Energy bounds for the spin-½ Heisenberg chain with bonds from the substitution A → AB, B → BABB

An infinite chain has spins Sₙ of length ½ (ħ = 1). A bond of type A adds −0.5 Sₙ·Sₙ₊₁ to H, and one of type B adds Sₙ·Sₙ₊₁. The letters are those of the infinite word that A → AB, B → BABB generates. Bound the ground-state energy per site, e.

Bounds are rounded outwards (lower ones down, upper ones up). Gaps come from the printed bounds.

The word begins ABBABBBABBABBABBBABBBABB. The letter counts transform by [[1, 1], [1, 3]], with leading eigenvalue 2 + √2, so A and B have frequencies (2 − √2)/2 and √2/2. Counting longer words in the substituted ones gives theirs likewise. Share each term equally among the windows of three spins that hold it. H is the sum of the windows' operators, so e is at least the mean of their lowest levels.

bonds | frequency | operator | lowest level
AB | (2 − √2)/2 | −0.25 S₁·S₂ + 0.5 S₂·S₃ | −(1 + 2√7)/16 ≈ −0.3932
BA | (2 − √2)/2 | 0.5 S₁·S₂ − 0.25 S₂·S₃ | −(1 + 2√7)/16 ≈ −0.3932
BB | −1 + √2 | 0.5 S₁·S₂ + 0.5 S₂·S₃ | −0.5

So e ≥ −0.4375.

On four spins equal shares give −0.4275. Shares may depend on the word, if they still add up along the chain. These optimized and rounded ones do better:

bonds | frequency | operator | lowest level
ABB | (2 − √2)/2 | −0.2 S₁·S₂ + 0.6 S₂·S₃ + 0.4 S₃·S₄ | −0.5431
BAB | (2 − √2)/2 | −0.1 S₂·S₃ | −0.025
BBA | (2 − √2)/2 | 0.4 S₁·S₂ + 0.6 S₂·S₃ − 0.2 S₃·S₄ | −0.5431
BBB | (−4 + 3√2)/2 | 0.4 S₁·S₂ + 0.2 S₂·S₃ + 0.4 S₃·S₄ | −(5 + 2√13)/20 ≈ −0.6106

So e ≥ −0.3996.

On five spins equal shares give −0.4117. These optimized and rounded ones do better:

bonds | frequency | operator | lowest level
ABBA | 3 − 2√2 | −0.25 S₁·S₂ + S₂·S₃ + S₃·S₄ − 0.25 S₄·S₅ | −(2 + 3√5)/8 ≈ −1.0885
ABBB | (−4 + 3√2)/2 | −0.25 S₁·S₂ + 0.75 S₂·S₃ + 0.5 S₃·S₄ + 0.25 S₄·S₅ | −0.8255
BABB | (2 − √2)/2 | 0 | 0
BBAB | (2 − √2)/2 | 0 | 0
BBBA | (−4 + 3√2)/2 | 0.25 S₁·S₂ + 0.5 S₂·S₃ + 0.75 S₃·S₄ − 0.25 S₄·S₅ | −0.8255

So e ≥ −0.3871.

From above, cut the chain into blocks in symmetrized ground states, so that cut bonds average to zero. For example, open blocks have ground energies −0.125 for A, −0.750 for B, −1.094 for ABB, −1.521 for BAB and −1.616 for BBB. Optimized cuts give e ≤ −0.321 for blocks of up to 2 spins, −0.367 for 4, −0.3736 for 6, −0.3744 for 8, −0.3765 for 10, −0.3765 for 12 and −0.3772 for 14. With up to six, the main blocks are BBABB (52% of the spins) and BBB (48%). After 5 substitutions A and B become blocks of 232 and 560 spins that tile the chain with the frequencies of A and B. On them, matrix-product states of bond dimension 16 have energies of at most −87.87 and −212.65, so the mean energy over the mean length gives e ≤ −0.3795.

In the optimized lower bounds below, each window may pass to the next any operator on their common spins, which can beat the shares printed above. A gap is the distance to −0.3795, as a fraction of |e| ≈ 0.3795.

spins | words | equal shares | gap | optimized | gap | time
3 | 3 | −0.4375 | 15% | −0.4375 | 15% | 0.08 s
4 | 4 | −0.4275 | 13% | −0.397 | 4.6% | 0.1 s
5 | 5 | −0.4117 | 8.5% | −0.3860 | 1.7% | 0.2 s
6 | 6 | −0.408 | 7.5% | −0.3841 | 1.2% | 0.4 s
7 | 7 | −0.403 | 6.2% | −0.3828 | 0.87% | 0.7 s
8 | 9 | −0.3995 | 5.3% | −0.3812 | 0.45% | 2 s

Hence −0.3812 ≤ e ≤ −0.3795. The lower bound comes from the optimized windows of eight spins in this table, by a separate certificate that is not printed.